A four-state model of the dipole moment μ_y of HOCu, bounded by hand

HOCu lies in the yz plane, with z pointing from O to Cu and H on the +y side. It has O–H = 0.97 Å, O–Cu = 1.78 Å and ∠HOCu = 107°. Take the Coulomb Hamiltonian Ĥ of 6 electrons (32 more are frozen) in 7 orbitals: 13a′² 5a″² 14a′² of Hartree–Fock (RHF) in def2-TZVP, and the span of their 4 most occupied MP2 natural virtuals. A is the dipole moment μ_y, Σqy over all charges q, about the centre of nuclear charge (in D).

Keep only the RHF determinant Φ and the normalized parts 5a″ 14a′ → 15a′ 6a″ of ĤΦ, 14a′ → 16a′ of AΦ and 5a″² → 6a″² of ĤΦ. In that order, rounding defines a finite model. With rows separated by semicolons, the energy above Φ's, in 0.01 Eh, is
H = [0, 16, 0, 14; 16, 171, 0, 15; 0, 0, 84, 0; 14, 15, 0, 181],
and A = 1.2345 + 0.01B, with
B = [0, 0, 96, 0; 0, −60, 0, 0; 96, 0, −120, 0; 0, 0, 0, −24].
Enclose ⟨B⟩ in the lowest eigenvector ψ of H, whose eigenvalue is E₀. Bounds are rounded outwards.

The bounds on s² and 2sΔ, and the second proof's energy U, are rounded up before they are used. Widths and the percentage come from the printed numbers.

Without its first row and column, H has Gershgorin discs that start at 171 − 15 = 156, 84 and 181 − 15 = 166. By interlacing, its second eigenvalue is at least β = 84. The discs of B give −216 ≤ B ≤ 96. A trial vector with mean energy U and variance σ² is within an angle of ψ whose sine s obeys s² ≤ σ²/(σ² + (β − U)²). If B has mean b and variance Δ² in it, splitting ψ along and across it gives b − 2sΔ − s²(b + 216) ≤ ⟨B⟩ ≤ b + 2sΔ + s²(96 − b).

Φ itself has U = b = 0, σ² = 16² + 14² = 452 and Δ² = 96² = 9216. So s² ≤ 452/(452 + 84²) ≈ 0.0603, 2sΔ ≤ 47.2, and ⟨B⟩ lies in [−61, 53].

First-order perturbation theory gives (1, −16/171, 0/84, −14/181), and 20 times that rounds to v = (20, −2, 0, −2). Then v·v = 408, Hv = (−60, −52, 0, −112) and Bv = (0, 120, 1920, 48), so U = −872/408 ≈ −2.1373, σ² = 18848/408 − U² ≈ 41.628, b = −336/408 ≈ −0.824 and Δ² = 3703104/408 − b² ≈ 9076. So s² ≤ 41.628/(41.628 + 86.137²) ≈ 0.00558, 2sΔ ≤ 14.3, and ⟨B⟩ lies in [−17, 15].

Correcting each entry but the first by its residual over H_ii − U gives (20, −2 + 56.3/173.1, 0/86.1, −2 + 116.3/183.1), and 5 times that rounds to v = (100, −8, 0, −7). Then v·v = 10113, Hv = (−226, 127, 0, 13) and Bv = (0, 480, 9600, 168), so U = −23707/10113 ≈ −2.34421, σ² = 67374/10113 − U² ≈ 1.1668, b = −5016/10113 ≈ −0.496 and Δ² = 92418624/10113 − b² ≈ 9138. So s² ≤ 1.1668/(1.1668 + 86.344²) ≈ 0.000157, 2sΔ ≤ 2.40, and ⟨B⟩ lies in [−3.0, 2.0].

A second proof needs no gap. If H + λB − L is positive, its mean in ψ gives λ⟨B⟩ ≥ L − E₀ ≥ L − U, with U = −2.3442 from the last v. Each L is just under the lowest eigenvalue of H + λB, found numerically, at the best of 12 round λ of each sign. For λ = 0.01 and L = −2.3673 that matrix is [2.3673, 16, 0.96, 14; 16, 172.7673, 0, 15; 0.96, 0, 85.1673, 0; 14, 15, 0, 183.1273]. Eliminating from the last row up, exactly but shown rounded, leaves [1.29701, 14.85326, 0.96; 14.85326, 171.53865, 0; 0.96, 0, 85.1673], then [1.28619, 14.85326; 14.85326, 171.53865], and finally 1.28619 − 14.85326²/171.53865 ≈ 7×10⁻⁵. All pivots are positive, so ⟨B⟩ ≥ (−2.3673 + 2.3442)/0.01 = −2.31.

For λ = −0.01 and L = −2.3559 that matrix is [2.3559, 16, −0.96, 14; 16, 173.9559, 0, 15; −0.96, 0, 87.5559, 0; 14, 15, 0, 183.5959]. Eliminating from the last row up, exactly but shown rounded, leaves [1.28834, 14.85618, −0.96; 14.85618, 172.73038, 0; −0.96, 0, 87.5559], then [1.27781, 14.85618; 14.85618, 172.73038], and finally 1.27781 − 14.85618²/172.73038 ≈ 6×10⁻⁵. All pivots are positive, so ⟨B⟩ ≤ (−2.3559 + 2.3442)/(−0.01) = 1.17.

The second proof's interval is 1.4 times narrower than the first proof's best. Together they put ⟨B⟩ in [−2.31, 1.17], and this model's ⟨A⟩ in [1.2114, 1.2462] D. Diagonalization (uncertified) gives E₀ = −2.3510, a second eigenvalue of 84.0 against β = 84, and ⟨B⟩ = −0.555, of whose size the width is 627%. With all ¹A′ states of these orbitals, ⟨A⟩ would be 1.212; the bounds cover neither the truncation nor the rounding.